Choosing moments to bound the energy of a nine-site piece of the square lattice in the Hubbard model

The sites, with one orbital each, lie on a square grid:

 1   2   3
 4   5   6   7
 8   9

The 11 nearest-neighbour bonds are 1–2–3, 4–5–6–7, 8–9, 1–4, 2–5, 3–6, 4–8 and 5–9. The Hamiltonian is H = −t Σ hᵢⱼ + U Σ nᵢ↑nᵢ↓, where hᵢⱼ = Σσ (c†ᵢσ cⱼσ + h.c.) hops along a bond. Here t = 1 and U = 8, so energies are in units of t.

E₀ is the lowest energy of this finite lattice model with nine electrons. Which of 10 families of constraints raise a lower bound on it most?

Bounds are rounded outwards (lower ones down, upper ones up), and in the table of candidates, shares between 1.5% and 2% are rounded down. Unless stated otherwise, gaps and percentages come from the printed numbers.

The one-electron levels are ±2.7127, ±1.5334, ±1.0664, ±0.3904 and 0, so nine free electrons leave an open shell, with one in the orbital at 0, at a total of −11.41. With the interaction, the best determinant found gives E₀ ≤ −2.636, and a Lanczos vector of spin 1/2 over 15,876 determinants gives E₀ ≤ −3.270. Their difference, 0.634, serves as the correlation energy.

A ground state chosen with total Sᶻ = ½ makes the matrix ⟨A†B⟩ positive semidefinite for A, B in any list of operators, and has ⟨A†(Σnᵢ − 9)⟩ = ⟨A†(Sᶻ − ½)⟩ = 0, so the least ⟨H⟩ under these conditions is a lower bound. The first list has 1, cᵢσ, nᵢ, nᵢ↑nᵢ↓, cᵢ↑cᵢ↓, the spins Sᵢ and their adjoints. Averaging over particle–hole conjugation leaves 306 unknown moments, and the bound is −11.407, which up to rounding is no better than dropping the interaction. No state has the optimal moments found. They make site 6 empty, single and double with probabilities p₀ = 0.000, p₁ = 1.000 and p₂ = 0.000, for which Cauchy–Schwarz limits √(⟨h₃₆⟩² + ⟨h₅₆⟩² + ⟨h₆₇⟩²) to √(8p₁)(√p₀ + √p₂) = 0.00, yet they have √(0.826² + 0.708² + 1.643²) = 1.97.

At site 2 the equations of motion are
  [c₂↑, H] = −c₁↑ − c₃↑ − c₅↑ + 8n₂↓c₂↑,
  [n₂↓c₂↑, H] = 8n₂↓c₂↑ − (n₂↓c₁↑ − S⁻₂c₁↓ + c†₁↓c₂↑c₂↓) − (n₂↓c₃↑ − S⁻₂c₃↓ + c†₃↓c₂↑c₂↓) − (n₂↓c₅↑ − S⁻₂c₅↓ + c†₅↓c₂↑c₂↓).
They suggest some of these 10 candidates, each taken together with adjoints, spin-rotated images and i ↔ j:
- Hubbard operators: nᵢ↓cᵢ↑ on the 9 sites
- hops: Σσ c†ᵢσ cⱼσ on the 11 bonds
- spin-flip hops: c†ᵢ↑cⱼ↓ on the 11 bonds
- spin-dressed electrons: Sᶻᵢcⱼ↑ + S⁻ᵢcⱼ↓ on the 11 bonds
- pair-dressed holes: c†ⱼ↓cᵢ↑cᵢ↓ on the 11 bonds
- spin-3/2 operators: S⁺ᵢcⱼ↓ on the 11 bonds
- distant spin dressings: Sᶻᵢcₖ↑ + S⁻ᵢcₖ↓ on the 13 pairs i, k two bonds apart
- distant hops: c†ᵢσ cₖσ′ on the 13 pairs i, k two bonds apart
- two-site density matrices: ρ ⪰ 0 on the 11 bonds
- stationarity conditions: ⟨[H, A†B]⟩ = 0, true of any eigenstate, for A and B of the form cᵢ↑ or nᵢ↓cᵢ↑

Each round tries every candidate left. The table gives the share of the remaining gap that it closes, and the best is kept. A row ends when its family is kept, and too large means over 3500 moments. Nothing tried in round 5 reaches 2%, so we stop there. Figures for sets whose bounds aren't printed use unrounded values.

candidate | round 1 | round 2 | round 3 | round 4 | round 5
Hubbard operators | 88%
hops | 56% | 0% | 0.5% | 0.1% | <0.1%
spin-flip hops | 1% | 0% | 11% | 0.2% | 0.1%
spin-dressed electrons | 0% | 58%
pair-dressed holes | 52% | 4% | 1% | 1.8% | too large
spin-3/2 operators | 0% | 1% | 40% | 4%
distant spin dressings | 0% | 28% | 58%
distant hops | 4% | 0% | 37% | <0.1% | too large
two-site density matrices | 43% | 0.3% | 1% | 0.1% | <0.1%
stationarity conditions | 0% | 1% | 0.3% | 1.9% | 1.6%

round | added | moments | largest block | seconds for the kept set | E₀ ≥ | gap/correlation energy
1 | Hubbard operators | 414 | 18 | 0.06 | −4.261 | 156%
2 | spin-dressed electrons | 961 | 40 | 0.5 | −3.687 | 66%
3 | distant spin dressings | 2098 | 66 | 4.0 | −3.445 | 28%
4 | spin-3/2 operators | 3188 | 88 | 15 | −3.438 | 26%

The spin-dressed electrons work together with the Hubbard operators: they raise the bound by under 0.001 in round 1, but by 0.574 in round 2. Once the Hubbard operators are in, the gain from hops falls from 4.542 to under 0.001. Leaving one family out of the final set multiplies its gap by 49 (Hubbard operators), 4.2 (spin-dressed electrons), 1.49 (distant spin dressings) and 1.04 (spin-3/2 operators).

Here are some uncertified moments of the optima found, beside the trial state's. Spin correlations are left out where the energy needn't fix them yet.

moment | round 1 | round 2 | round 4 | trial state
⟨n₁↑n₁↓⟩ | 0.036 | 0.037 | 0.037 | 0.034
⟨n₂↑n₂↓⟩ | 0.050 | 0.047 | 0.048 | 0.045
⟨n₃↑n₃↓⟩ | 0.035 | 0.035 | 0.035 | 0.033
⟨n₄↑n₄↓⟩ | 0.049 | 0.046 | 0.046 | 0.044
⟨n₅↑n₅↓⟩ | 0.059 | 0.055 | 0.053 | 0.050
⟨n₆↑n₆↓⟩ | 0.054 | 0.049 | 0.049 | 0.047
⟨n₇↑n₇↓⟩ | 0.020 | 0.020 | 0.022 | 0.022
⟨h₁₂⟩ | 0.693 | 0.638 | 0.610 | 0.564
⟨h₁₄⟩ | 0.687 | 0.652 | 0.644 | 0.599
⟨h₂₃⟩ | 0.676 | 0.609 | 0.631 | 0.588
⟨h₂₅⟩ | 0.573 | 0.507 | 0.459 | 0.446
⟨h₃₆⟩ | 0.680 | 0.609 | 0.556 | 0.520
⟨h₄₅⟩ | 0.566 | 0.485 | 0.440 | 0.441
⟨h₄₈⟩ | 0.684 | 0.596 | 0.569 | 0.531
⟨S₁·S₂⟩ | – | −0.443 | −0.362 | −0.364
⟨S₁·S₄⟩ | – | −0.463 | −0.401 | −0.401
⟨S₂·S₃⟩ | – | −0.412 | −0.394 | −0.388
⟨S₂·S₅⟩ | – | −0.360 | −0.246 | −0.271
⟨S₃·S₆⟩ | – | −0.418 | −0.315 | −0.317
⟨S₄·S₅⟩ | – | −0.370 | −0.256 | −0.289

With the multipliers checked in interval arithmetic, the families kept give −3.438 ≤ E₀ ≤ −3.270. For other values of U, here is the bracket with the first list and Hubbard operators, and the share of it that one more family closes.

U | −8 | −2 | 1 | 2 | 4 | 16
E₀ ≤ | −36.786 | −16.402 | −9.411 | −7.770 | −5.479 | −1.752
E₀ ≥ | −38.650 | −17.095 | −9.607 | −8.284 | −6.406 | −2.444
hops | 0% | 0% | 0% | 0% | 0% | 0%
spin-flip hops | 0.1% | 0.1% | 0% | 0% | 0% | 0%
spin-dressed electrons | 9% | 9% | 53% | 56% | 57% | 60%
pair-dressed holes | 17% | 12% | 9% | 6% | 4% | 2%
spin-3/2 operators | 1% | 0.3% | 2% | 1% | 1% | 1%
distant spin dressings | 12% | 24% | 50% | 44% | 37% | 16%
distant hops | 0% | 0% | 0% | 0% | 0% | 0%
two-site density matrices | 15% | 1% | 0% | 0% | <0.1% | 0.4%
stationarity conditions | 0.4% | 0.1% | 0.1% | 0.1% | 0.4% | 1%